The monomer–dimer gas on the close-packed triangular bilayer with two types of bond

The infinite close-packed triangular bilayer has sites A and B in each cell (r₁,r₂). With a bare letter meaning cell 0, the bonds of type 1 are the translates of A–A(1,0), A–A(0,1), A–A(1,−1), A–B, A–B(−1,0), B–B(1,0), B–B(0,1) and B–B(1,−1); those of type 2 are the translates of A–B(0,−1). Dimers cover bonds, no two sharing a site, with activity z on type 1 and 2z on type 2, where z = 1. Bound the pressure p = lim (ln Z)/N per site.

Bounds are rounded outwards (lower ones down, upper ones up), and the gaps between them come from the printed numbers.

By Heilmann–Lieb the matching polynomial's roots are real, with squares x ≤ 4×9 = 36, as a path continues along bonds of total weight at most 9. So p is the mean of g(x) = ½ ln(1 + x), whose derivatives alternate in sign. By Godsil, ⟨xᵏ⟩ counts closed walks of length 2k on the tree of self-avoiding paths, each outward step weighted by its activity over z.

From any site, the paths of 1, 2, … steps weigh 10, 88, 734, 5934, and the closed walks of 2, 4, … steps 10, 10² + 8×9 + 2×8 = 188, 10³ + 2×10×88 + 8×9² + 2×8² + 734 = 4270, then 106240 and 2787920.
With ten rings of 3 bonds per cell, of total weight 14, the mean first departs from that on the tree of all non-reversing paths at k = 3: 4312 − 6×14/2 = 4270.

For k = 0, 1, …, the moments mₖ = ⟨xᵏ⟩ begin 1, 10, 188, 4270, 106240, 2787920, 75745274, 2108636554. The means of (36 − x)xᵏ begin 26, 172, 2498, 47480, 1036720, 24619846.

A Gauss, Radau or Lobatto rule replaces the spectrum by a few weighted nodes with the same moments up to order K, fixing none, one or both ends of x's range as nodes. The others are the roots of a polynomial that is orthogonal under the weight which vanishes at those ends. The rule integrates a Hermite interpolant of g, whose remainder has one sign, so rules with a node at 0 give lower bounds and the others upper bounds.
K = 1: Lobatto gives (13/18) g(0) + (5/18) g(36), so p ≥ 0.501.
   Gauss gives g(10), so p ≤ 1.199.
K = 2: Radau gives (22/47) g(0) + (25/47) g(94/5), so p ≥ 0.794.
   Radau gives (169/191) g(86/13) + (22/191) g(36) ≈ 0.8982 + 0.2080, so p ≤ 1.107.
K = 3: Lobatto gives 0.3932 g(0) + 0.551437 g(1249/86) + 0.055315 g(36) ≈ 0 + 0.75611 + 0.09987, so p ≥ 0.855.
   Gauss, from the roots of 44x² − 1195x + 3678, gives 0.67825 g(3.539) + 0.32175 g(23.62) ≈ 0.5130 + 0.5154, so p ≤ 1.029.
K = 4: Radau, from the roots of 1839x² − 64910x + 435055, gives 0.3027 g(0) + 0.4819 g(8.994) + 0.2154 g(26.30) ≈ 0 + 0.5547 + 0.3562, so p ≥ 0.910.
   Radau, from the roots of 8841x² − 201206x + 481639, gives 0.6055 g(2.718) + 0.3665 g(20.04) + 0.02804 g(36) ≈ 0.398 + 0.558 + 0.051, so p ≤ 1.007.
K = 5: Lobatto, from the roots of 481639x² − 14927700x + 83844040, gives 0.2702 g(0) + 0.4565 g(7.368) + 0.2589 g(23.63) + 0.014427 g(36) ≈ 0 + 0.4849 + 0.4148 + 0.0260, so p ≥ 0.925.
   Gauss, from the roots of 131687x³ − 5708370x² + 59950140x − 88631330, gives 0.4943 g(1.762) + 0.35055 g(13.70) + 0.15518 g(27.89) ≈ 0.2511 + 0.4711 + 0.2610, so p ≤ 0.984.

Gaps are relative to the last row's midpoint, p ≈ 0.959.
K | p ≥ | p ≤ | gap/p
6 | 0.941 | 0.977 | 3.8%
7 | 0.946 | 0.968 | 2.3%
8 | 0.951 | 0.966 | 1.6%
These rules and 8 exact moments took 0.7 s. The Mayer series begins 5 − 47 + 2135/3 − 13280 ≈ −12610, with growing terms. At K = 8, knowing only x ≤ 72 gives p ≤ 0.967, and having no ceiling p ≤ 0.968, which multiply the gap by 1.1 and 1.1.

The covered share of the sites is ρ = ⟨zx/(1 + zx)⟩. Its derivatives in x alternate too, and the rules without the top node are Padé approximants. These are the first few.
ρ ≤ 10z/(1 + 10z) ≤ 0.9091
ρ ≥ 50z/(5 + 94z) ≥ 0.5050
ρ ≤ (440z + 3678z²)/(44 + 1195z + 3678z²) ≤ 0.8376
ρ ≥ (18390z + 303368z²)/(1839 + 64910z + 435055z²) ≥ 0.6412
ρ ≤ (1316870z + 32326544z² + 88631330z³)/(131687 + 5708370z + 59950140z² + 88631330z³) ≤ 0.7919
K = 8 gives 0.717 ≤ ρ ≤ 0.761. The Bethe approximation, which ignores rings, gives p ≈ 0.9609, and that is not excluded by the bounds.